Building Bazley's bound for ¹Σ⁺, ³Σ⁺ and ³Π in He₄H₂⁸⁺ (line, R = 1.25 bohr)

Two electrons move in the continuum around fixed nuclei: He(1), He(2), He(3), He(4), H(1) and H(2) lie on a line in that order, with spacing R, where R = 1.25. In atomic units Ĥ = h₁ + h₂ + 1/r₁₂, with h = −∇²/2 − 2/r_He(1) − 2/r_He(2) − 2/r_He(3) − 2/r_He(4) − 1/r_H(1) − 1/r_H(2). Energies omit the nuclear repulsion, 1/1.25 + 2/1.25 + 3·4/1.25 + 2·2/2.5 + 2·4/2.5 + 2·2/3.75 + 4/3.75 + 2·2/5 + 2/6.25 ≈ 20.053. The point group is C∞v, of whose rotations about the z axis only multiples of 45° are used to sort the states. In each of the sectors ¹Σ⁺ (totally symmetric), ³Σ⁺ and ³Π (transforming like x), the levels are E₀ ≤ E₁ ≤ …, with each multiplet counted once. Which configurations carry the lower bound on E₀?

Bounds are rounded outwards (lower ones down, upper ones up). Gaps and percentages come from the printed numbers.

The states of h below −2.28 are counted by the eigenvalues above 1 of its Birman–Schwinger kernel. Expanding that in 1710 Sturmians, with a bound on the rest, shows that eigenvalue number 25 is at most 0.998, so there are only 24: 10×σ + 5×π + 2×δ. Gaussian orbitals |i⟩ approximate those, and 2×σ + π more allow for correlation. Bounds on their residuals prove h ≥ Σ eᵢ|i⟩⟨i| − 2.28(1 − P), where P projects on all 28. These are the main ones used below, with their radius about the centre of charge, their mean inverse distance from each kind of centre (which shows where they sit) and their e:

orbital | √⟨r²⟩ | ⟨1/r_He(1)⟩ | ⟨1/r_He(2)⟩ | ⟨1/r_He(3)⟩ | ⟨1/r_He(4)⟩ | ⟨1/r_H(1)⟩ | ⟨1/r_H(2)⟩ | e
1σ | 1.08 | 0.52 | 1.21 | 1.65 | 0.82 | 0.39 | 0.26 | −6.955
2σ | 1.57 | 0.73 | 1.31 | 0.87 | 1.10 | 0.46 | 0.27 | −6.272
3σ | 1.73 | 0.80 | 0.71 | 1.07 | 1.27 | 0.59 | 0.32 | −5.519
4σ | 2.30 | 1.55 | 1.11 | 0.75 | 0.50 | 0.36 | 0.23 | −4.731
1π | 1.6 | 0.43 | 0.70 | 0.83 | 0.60 | 0.37 | 0.25 | −4.135
2π | 2.0 | 0.49 | 0.63 | 0.58 | 0.62 | 0.43 | 0.28 | −3.541
6σ | 2.0 | 0.39 | 0.59 | 0.73 | 0.52 | 0.35 | 0.25 | −3.436
3π | 2.5 | 0.48 | 0.49 | 0.53 | 0.51 | 0.47 | 0.33 | −2.946
1δ | 2.2 | 0.36 | 0.49 | 0.55 | 0.46 | 0.33 | 0.24 | −2.841
8σ | 3.1 | 0.36 | 0.41 | 0.50 | 0.58 | 0.64 | 0.91 | −2.817
4π | 2.8 | 0.33 | 0.43 | 0.47 | 0.41 | 0.30 | 0.23 | −2.479

Without repulsion a configuration has its bare energy, the sum of its e. A state with an electron outside P is only known to lie above −6.955 − 2.28 = −9.235, a ceiling on every bound from these orbitals. Bazley's projection restores part of the repulsion: by Cauchy–Schwarz, 1/r₁₂ is at least the operator that is (Q r₁₂ Q)⁻¹ on a set Q of configurations and 0 elsewhere, so that replacement lowers every level. A bound is set either by an eigenvalue of the matrix inside Q or by something left outside. Q starts from the lowest configuration. Each later step adds the lowest one outside if that holds the bound down, and otherwise the one that gains most at that step. The first few give a certificate: with their bare energies D on a diagonal and a rounded matrix M ≥ Q r₁₂ Q, completing squares in D + M⁻¹ − x leaves as many negative ones as there are eigenvalues below x. That is done with the exact M⁻¹ and shown rounded, without terms under 0.0005, and rounding M and x can leave it a little below the table's row for the same configurations. The conclusions use each table's last row, and not these short certificates.

¹Σ⁺ has 12·13/2 (σ⊗σ) + 6·7/2 (π⊗π) + 2·3/2 (δ⊗δ) = 102 configurations. From above, 256 correlated Gaussians give −12.9220, which leaves 0.9880 to recover from bare (1σ)².

added to Q | its bare energy | bound set by | E₀ ≥ | recovered
(1σ)² | −6.955 − 6.955 = −13.910 | 1σ 2σ | −13.227 | 69.1%
1σ 2σ | −6.955 − 6.272 = −13.227 | Q's matrix | −13.124 | 79.6%
1σ 3σ | −6.955 − 5.519 = −12.474 | Q's matrix | −13.094 | 82.6%
(2σ)² | −6.272 − 6.272 = −12.544 | Q's matrix | −13.074 | 84.6%
1σ 6σ | −6.955 − 3.436 = −10.391 | Q's matrix | −13.065 | 85.5%
(3σ)² | −5.519 − 5.519 = −11.038 | Q's matrix | −13.058 | 86.2%
(1π)² | −4.135 − 4.135 = −8.270 | Q's matrix | −13.054 | 86.6%
all 102 |  | Q's matrix | −13.028 | 89.3%

For the first three, with x = −13.096:

rows of M | rows of M⁻¹, to four decimals | diagonal of D + M⁻¹ − x
1.272  −0.020  −0.390 | 0.8452  0.0205  0.1916 | 0.0312
−0.020  1.225  −0.043 | 0.0205  0.8175  0.0250 | 0.6865
−0.390  −0.043  1.725 | 0.1916  0.0250  0.6237 | 1.2457

The quadratic form is about 1.246(v₃ + 0.154v₁ + 0.020v₂)² + 0.686(v₂ + 0.024v₁)² + 0.0014v₁². Outside Q nothing is below (2σ)² at −12.544, so E₀ ≥ −13.096, against the table's −13.094.

³Σ⁺ has 12·11/2 (σ⊗σ) + 6·5/2 (π⊗π) + 2·1/2 (δ⊗δ) = 82 configurations. From above, 256 correlated Gaussians give −12.6123, which leaves 0.6147 to recover from bare 1σ 2σ.

added to Q | its bare energy | bound set by | E₀ ≥ | recovered
1σ 2σ | −6.955 − 6.272 = −13.227 | Q's matrix | −12.733 | 80.4%
2σ 3σ | −6.272 − 5.519 = −11.791 | Q's matrix | −12.707 | 84.6%
1σ 4σ | −6.955 − 4.731 = −11.686 | Q's matrix | −12.701 | 85.6%
3σ 4σ | −5.519 − 4.731 = −10.250 | Q's matrix | −12.697 | 86.2%
1π 2π | −4.135 − 3.541 = −7.676 | Q's matrix | −12.696 | 86.4%
2σ 6σ | −6.272 − 3.436 = −9.708 | Q's matrix | −12.696 | 86.4%
3σ 8σ | −5.519 − 2.817 = −8.336 | Q's matrix | −12.695 | 86.5%
all 82 |  | Q's matrix | −12.688 | 87.7%

For the first three, with x = −12.704:

rows of M | rows of M⁻¹, to four decimals | diagonal of D + M⁻¹ − x
2.03  −0.60  0.32 | 0.5377  0.1188  −0.0636 | 0.0147
−0.60  2.54  −0.33 | 0.1188  0.4282  0.0494 | 1.3412
0.32  −0.33  2.09 | −0.0636  0.0494  0.4960 | 1.5140

The quadratic form is about 1.514(v₃ − 0.042v₁ + 0.033v₂)² + 1.340(v₂ + 0.090v₁)² + 0.0012v₁². Outside Q nothing is below 1σ 3σ at −12.474, so E₀ ≥ −12.704, against the table's −12.701.

³Π has 12·6 (σ⊗π) + 6·2 (π⊗δ) = 84 configurations. From above, 256 correlated Gaussians give −10.4255, which leaves 0.6645 to recover from bare 1σ 1π.

added to Q | its bare energy | bound set by | E₀ ≥ | recovered
1σ 1π | −6.955 − 4.135 = −11.090 | Q's matrix | −10.527 | 84.7%
2σ 2π | −6.272 − 3.541 = −9.813 | Q's matrix | −10.517 | 86.2%
1π 6σ | −4.135 − 3.436 = −7.571 | Q's matrix | −10.511 | 87.1%
1σ 3π | −6.955 − 2.946 = −9.901 | Q's matrix | −10.506 | 87.9%
1σ 4π | −6.955 − 2.479 = −9.434 | Q's matrix | −10.500 | 88.8%
3σ 1π | −5.519 − 4.135 = −9.654 | Q's matrix | −10.497 | 89.2%
1π 1δ | −4.135 − 2.841 = −6.976 | 1σ 2π | −10.496 | 89.4%
all 84 |  | Q's matrix | −10.486 | 90.9%

For the first three, with x = −10.512:

rows of M | rows of M⁻¹, to four decimals | diagonal of D + M⁻¹ − x
1.777  −0.343  −0.229 | 0.5863  0.0861  0.0538 | 0.0083
−0.343  2.357  −0.033 | 0.0861  0.4370  0.0134 | 1.1360
−0.229  −0.033  2.549 | 0.0538  0.0134  0.3973 | 3.3383

The quadratic form is about 3.338(v₃ + 0.016v₁ + 0.004v₂)² + 1.136(v₂ + 0.076v₁)² + 0.0009v₁². Outside Q nothing is below 1σ 2π at −10.496, so E₀ ≥ −10.512, against the table's −10.511.

Taking out of the full Q every configuration with an orbital of one symmetry lowers the bounds by:

orbitals | ¹Σ⁺ | ³Σ⁺ | ³Π
σ | 0.882 (to bare (1σ)²) | 0.539 (to bare 1σ 2σ) | 0.604 (to bare 1σ 1π)
π | 0.008 | 0.002 | 0.604 (to bare 1σ 1π)
δ | under 0.001 | under 0.001 | 0.002

The full bounds took 59 s. In the vector that attains each (uncertified), the slack comes from the projected repulsion and from replacing h by e. Those two parts reach from the unrounded bound up to that vector's own true energy, and so need not add up to the gap to the Gaussians' upper bound. That gap is also given relative to the ionization energy (the ion's ground energy, from a separate trial function, less this level's upper bound: −6.921 + 12.922 = 6.001 for ¹Σ⁺, −6.921 + 12.612 = 5.691 for ³Σ⁺, −6.921 + 10.425 = 3.504 for ³Π).

sector | leading weights | true − projected repulsion | ⟨h₁ + h₂⟩ − bare | gap
¹Σ⁺ | (1σ)² 0.933, (2σ)² 0.034, 1σ 3σ 0.029 | 0.8347 − 0.7823 = 0.0524 | 0.0662 | 0.1060 (1.8%)
³Σ⁺ | 1σ 2σ 0.985, 2σ 3σ 0.011, 1σ 4σ 0.0027 | 0.5240 − 0.5164 = 0.0076 | 0.0696 | 0.0757 (1.3%)
³Π | 1σ 1π 0.983, 2σ 2π 0.0065, 1σ 3π 0.0044 | 0.6084 − 0.5825 = 0.0259 | 0.0395 | 0.0605 (1.7%)